Bazley's bounds for two charged anyons with statistics parameter 1/3 in a trap

Two anyons in a plane gain the phase exp(iπα), α = 1/3, on exchange, and their wavefunction vanishes at contact. They have H = ½(p₁² + p₂² + r₁² + r₂²) + V in oscillator units, with V = 1/r at distance r. E is the third level with relative angular momentum α and an unexcited centre of mass.

Bounds are rounded outwards (lower ones down, upper ones up). Gaps and other percentages come from the printed numbers.

Write the state as f(r) times the free r^(1/3) exp(−r²/4). On f, H = 7/3 + K + V, and means ⟨…⟩ have the weight r^(5/3) exp(−r²/2). Here Krᵏ = k rᵏ − k(k + 2/3) rᵏ⁻², so Kr² = −16/3 + 2r² and Kr⁴ = −(56/3)r² + 4r⁴. ⟨Krᵏ⟩ = 0 and ⟨r⟩ = μ = √2 Γ(11/6)/Γ(4/3) ≈ 1.489719 give ⟨r²⟩ = 8/3, ⟨r³⟩ = (11/3)μ, ⟨r⁴⟩ = 112/9, ⟨r⁵⟩ = (187/9)μ, ⟨r⁶⟩ = 2240/27, ⟨r⁷⟩ = (4301/27)μ, ⟨r⁸⟩ = 58240/81 and ⟨r⁹⟩ = (124729/81)μ.

K has eigenfunctions f₀ = 1, f₁ = 1 − (3/8)r² and f₂ = 1 − (3/4)r² + (9/112)r⁴, at 0, 2 and 4, and ⟨f₁²⟩ = ⟨1 − (3/4)r² + (9/64)r⁴⟩ = 1 − 2 + 7/4 = 3/4 and ⟨f₂²⟩ = ⟨1 − (3/2)r² + (81/112)r⁴ − (27/224)r⁶ + (81/12544)r⁸⟩ = 1 − 4 + 9 − 10 + 65/14 = 9/14. If P projects on the first n, Schwarz's inequality gives Bazley's V ≥ P(PV⁻¹P)⁻¹P. K plus this smaller operator is an n × n matrix with all other levels untouched, so its levels are lower bounds. V⁻¹ = r needs
⟨f₀|r|f₀⟩ = ⟨r⟩ = μ
⟨f₀|r|f₁⟩ = ⟨r − (3/8)r³⟩ = μ − (11/8)μ = −(3/8)μ
⟨f₁|r|f₁⟩ = ⟨r − (3/4)r³ + (9/64)r⁵⟩ = μ − (11/4)μ + (187/64)μ = (75/64)μ
⟨f₀|r|f₂⟩ = ⟨r − (3/4)r³ + (9/112)r⁵⟩ = μ − (11/4)μ + (187/112)μ = −(9/112)μ
⟨f₁|r|f₂⟩ = ⟨r − (9/8)r³ + (81/224)r⁵ − (27/896)r⁷⟩ = μ − (33/8)μ + (1683/224)μ − (4301/896)μ = −(369/896)μ
⟨f₂|r|f₂⟩ = ⟨r − (3/2)r³ + (81/112)r⁵ − (27/224)r⁷ + (81/12544)r⁹⟩ = μ − (11/2)μ + (1683/112)μ − (4301/224)μ + (124729/12544)μ = (15921/12544)μ.
Normalized, V⁻¹ ≈ [[1.490, −0.6451, −0.1493], [−0.6451, 2.328, −0.8836], [−0.1493, −0.8836, 2.941]], which is inverted before rounding.
For n = 3, inverting and adding K gives [[0.799, 0.267, 0.121], [0.267, 2.574, 0.186], [0.121, 0.186, 4.402]], with third eigenvalue 4.427 < 6, so E − 7/3 ≥ 4.426.

Rayleigh–Ritz in the same functions gives upper bounds. Here are the bounds on E − 7/3, with gaps relative to V's shift of this level, about 0.616.
n | lower | upper | gap
3 | 4.426 | 4.741 | 51%
4 | 4.503 | 4.650 | 24%
8 | 4.569 | 4.624 | 8.9%
16 | 4.593 | 4.619 | 4.2%
32 | 4.604 | 4.618 | 2.3%
The last step divides the gap by 4.2/2.3 ≈ 1.8 ≈ 2^0.8, and 89% of the rest is the lower bound's, measured from the middle of the final enclosure. Even functions miss the cusp f′(0)/f(0) = 3/5. Inner projections and Rayleigh–Ritz on 8 powers of r, odd ones included (30 ms), give 4.616413332 ≤ E − 7/3 ≤ 4.616413345. Altogether 6.949746665 ≤ E ≤ 6.949746679.